Two-electron density-matrix bounds for doublet OsCH₂⁺, (9e, 8o)

The model geometry, chosen for the doublet, is planar C2v, with these bond lengths in Å: Os–C 1.81; each C–H 1.12. Angle: H1–C–H2 116°. H is the Coulomb Hamiltonian of 9 electrons in the 8 natural orbitals of a ²B₂ CASSCF/def2-SVP (core potential on Os) solution, with 7 inner orbitals (4 a₁, 1 b₁, 2 b₂) kept full. This finite model is defined by its integrals in double precision, and its lower bounds say nothing about the continuum.

Orbitals (C2v labels; main atomic weights):
1 (a₁): σ(Os–C); C 2p 46%, Os 5d 36%
2 (b₁): π(Os–C); Os 5d 64%, C 2p 36%
3 (a₂), 4 (a₁), 5 (b₂): Os 5d
6 (a₁): on Os; Os 6s 45%, Os 5d 42%
7 (b₁): π*(Os–C); C 2p 63%, Os 5d 35%
8 (a₁): σ*(Os–C); Os 6s 40%, C 2p 20%, Os 5d 20%, non-valence 10%

The determinant Φ with occupations |22221000⟩ and unpaired spins up lies at −128.4135 hartree. E is H's lowest doublet eigenvalue, in millihartree (mEh) from there, and −E will be called the correlation energy. How closely does each positivity condition bound E, and what does it forbid?

Energy bounds are rounded outwards (lower ones down, upper ones up). The gaps and percentages that follow come from the printed numbers, and are rounded down where marked ≥.

⟨H⟩ is linear in the one- and two-electron density matrices (the moments), so its minimum under conditions that every state obeys is a lower bound, here certified in interval arithmetic. The minimizing moments are called the optimum. With annihilators a, occupations n = a†a and their total N, ⟨B†B⟩ ≥ 0 for any linear combination B of monomials aa (D), a†a† (Q) or a†a (G). For aaa (T1) or a†aa (T2), the three-electron terms cancel in ⟨B†B + BB†⟩ ≥ 0. With S_z = S = 1/2, the sum rules are ⟨X(N↑ − 5)⟩ = ⟨X(N↓ − 4)⟩ = ⟨XS₊⟩ = 0 for X = 1 or a†a. They fix 10 ↑↑, 20 ↑↓ and 6 ↓↓ electron pairs, and 3, 12 and 6 hole pairs. The 840 distinct moments fill blocks of these sizes.
operators | A₁ | A₂ | B₁ | B₂
D, Q, ΔS_z = 0 | 22 | 12 | 18 | 12
D, Q, ΔS_z = ±1 | 7 | 6 | 9 | 6
G, ΔS_z = 0 | 44 | 24 | 36 | 24
G, ΔS_z = ±1 | 22 | 12 | 18 | 12
T1, ΔS_z = ±1/2 | 58 | 52 | 62 | 52
T1, ΔS_z = ±3/2 | 10 | 15 | 16 | 15
T2, ΔS_z = ±1/2 | 206 | 164 | 202 | 164
T2, ΔS_z = ±3/2 | 58 | 52 | 62 | 52

Full CI (574 ²B₂ functions) gives a state Ψ with the leading weights |22221000⟩ 0.486, |22211100⟩ 0.157, |22201200⟩ 0.148, |22021200⟩ 0.096, |20221020⟩ 0.021, |21122100⟩ 0.011 and occupations 1.951, 1.864, 1.761, 1.490, 1.024, 0.746, 0.121, 0.044. With such a weight, Φ may lie well above the Hartree–Fock determinant, which would make relative gaps look smaller. Another doublet lies only about 5.2 mEh higher, so an optimum may resemble a mixture of states more than Ψ. Ψ proves E ≤ −134.91 and is numerically exact, so a lower bound's gap to that is its own slack. Among cheaper upper bounds, CISD (74 functions) gives −107, CISDT (243 functions) gives −118.6 and CISDTQ (451 functions) gives −132.7, with excitations counted by orbital occupations.

In the ladder, Pauli caps each spin orbital at one electron. An eigenvalue is the least value of a condition's mean square over B with coefficients of norm 1, and the last column has those below −10⁻⁵ of the next two conditions, at each optimum.
conditions | E ≥ | gap | gap over −E | seconds | eigenvalues
D | −2974 | 2839.09 | 2104% | 0.4 | Q −3.4, G −16
D+Pauli | −2254 | 2119.09 | 1571% | 0.4 | Q −1.0, G −5.8
DQ | −580 | 445.09 | 330% | 0.3 | G −1.5, T1 −0.41
DG | −181.2 | 46.29 | 34% | 0.5 | Q −0.29, T1 −0.29
DQG | −162.9 | 27.99 | 21% | 0.6 | T1 −0.070, T2 −0.085
DQG+T1 | −151.81 | 16.90 | 13% | 1.3 | T2 −0.039
DQG+T2 | −138.79 | 3.88 | 2.9% | 7.4 | T1 −0.012
DQG+T1+T2 | −138.58 | 3.67 | 2.7% | 8.2 | –

D alone lets orbital 3 [Os 5d] hold 4.43 electrons, and Pauli closes 25% of the D gap.

The D+Pauli optimum violates Q, for example on orbital 4 [Os 5d]. For B = a†₄↑a†₄↓, B†B = (1−n₄↑)(1−n₄↓) = 1 − n₄↑ − n₄↓ + n₄↑n₄↓ has the mean 0.162 in Ψ, but −0.808 in that optimum. In all, Q closes 79% of the D+Pauli gap. Imposing this inequality alone gives E ≥ −2248, or 0.4% of the gain from Q.

The DQ optimum violates G, for example on orbitals 4 [Os 5d], 6 [on Os] and 7 [π*(Os–C)]. Take B₁ = a†₄↑a₇↓ and B₂ = a†₆↑a₇↓.
rounded mean of | Ψ | DQ
B₁†B₁ = (1−n₄↑)n₇↓ = n₇↓ − n₄↑n₇↓ | 0.010 | −0.027
B₂†B₂ = (1−n₆↑)n₇↓ = n₇↓ − n₆↑n₇↓ | 0.034 | −0.054
B₁†B₂ = −n₇↓a†₆↑a₄↑ | −0.010 | −0.205
The last column's −0.054 for B₂ is already impossible, and the cross term makes it worse. For B = B₁ + B₂, ⟨B†B⟩ = −0.027 − 0.054 − 2×0.205 = −0.491, against 0.024 in Ψ. In all, G closes 94% of the DQ gap. Imposing this 2×2 block alone gains next to nothing. All of G on these 3 orbitals gives E ≥ −578, or 0.5% of the gain from G.

The DG optimum violates Q, for example on orbitals 3, 4 [Os 5d]. For B = a†₃↑a†₄↑, B†B = (1−n₃↑)(1−n₄↑) = 1 − n₃↑ − n₄↑ + n₃↑n₄↑ has the rounded mean 0.000 in Ψ, but −0.069 in that optimum. In all, Q closes 40% of the DG gap. Imposing this inequality alone gives E ≥ −180.5, or 3.8% of the gain from Q. All of Q on these 2 orbitals gives E ≥ −180.5, or 3.8% of that gain.

The DQG optimum violates T1, for example on orbitals 3, 4 [Os 5d] and 6 [on Os]. For B = a₆↑a₄↓a₃↓ (braces are anticommutators), {B†, B} = n₃↓n₄↓n₆↑ + (1−n₃↓)(1−n₄↓)(1−n₆↑) = 1 − n₃↓ − n₄↓ − n₆↑ + n₃↓n₄↓ + n₃↓n₆↑ + n₄↓n₆↑ has the mean 0.043 in Ψ, but −0.037 in that optimum. In all, T1 closes 40% of the DQG gap. Imposing this inequality alone gives E ≥ −162.7, or 1.8% of the gain from T1. All of T1 on these 3 orbitals gives E ≥ −162.3, or 5.4% of that gain.

The DQG optimum violates T2, for example on orbitals 5 [Os 5d] and 6 [on Os]. For B = a†₆↑a₆↓a₅↓, {B†, B} = n₅↓(1−n₆↑)n₆↓ + (1−n₅↓)n₆↑(1−n₆↓) = n₆↑ − n₅↓n₆↑ + n₅↓n₆↓ − n₆↑n₆↓ has the mean 0.037 in Ψ, but −0.029 in that optimum. In all, T2 closes 86% of the DQG gap. Imposing this inequality alone gains next to nothing. All of T2 on these 2 orbitals gains next to nothing.

The DQG+T1 optimum violates T2, for example on orbitals 2 [π(Os–C)], 3 [Os 5d] and 7 [π*(Os–C)]. For B = a†₃↑a₇↓a₂↓, {B†, B} = n₂↓(1−n₃↑)n₇↓ + (1−n₂↓)n₃↑(1−n₇↓) = n₃↑ − n₂↓n₃↑ + n₂↓n₇↓ − n₃↑n₇↓ has the mean 0.007 in Ψ, but −0.005 in that optimum. In all, T2 closes 78% of the DQG+T1 gap. Imposing this inequality alone gives E ≥ −151.79, or 0.2% of the gain from T2. All of T2 on these 3 orbitals gives E ≥ −151.72, or 0.7% of that gain.

The optima's moments, here and above, are uncertified. In this selection, n with no arrow counts both spins, and S is an orbital's spin.
rounded mean of | Ψ | DQG+T1+T2 | DQG+T1 | DQG | DQ
n₁ | 1.951 | 1.945 | 1.934 | 1.934 | 1.560
n₂ | 1.864 | 1.848 | 1.829 | 1.822 | 1.433
n₃ | 1.761 | 1.683 | 1.566 | 1.462 | 1.249
n₄ | 1.490 | 1.460 | 1.424 | 1.387 | 1.321
n₅ | 1.024 | 1.162 | 1.271 | 1.416 | 1.415
n₆ | 0.746 | 0.717 | 0.754 | 0.753 | 1.033
n₇ | 0.121 | 0.138 | 0.170 | 0.168 | 0.587
n₈ | 0.044 | 0.047 | 0.052 | 0.059 | 0.403
a†₆↑a†₆↓a₄↓a₄↑ | −0.290 | −0.260 | −0.225 | −0.226 | −0.120
a†₆↑a†₆↓a₃↓a₃↑ | −0.234 | −0.224 | −0.209 | −0.185 | −0.120
a†₇↑a†₇↓a₂↓a₂↑ | −0.186 | −0.185 | −0.202 | −0.210 | −0.313
S₄·S₅ | −0.093 | −0.080 | −0.076 | −0.059 | −0.006
S₅·S₆ | −0.077 | −0.073 | −0.094 | −0.099 | −0.224

So −138.58 ≤ E ≤ −134.91. CISD provably holds at least 107/162.9 ≥ 65.6% of the correlation energy by DQG, and 107/138.58 ≥ 77.2% by DQG+T1+T2.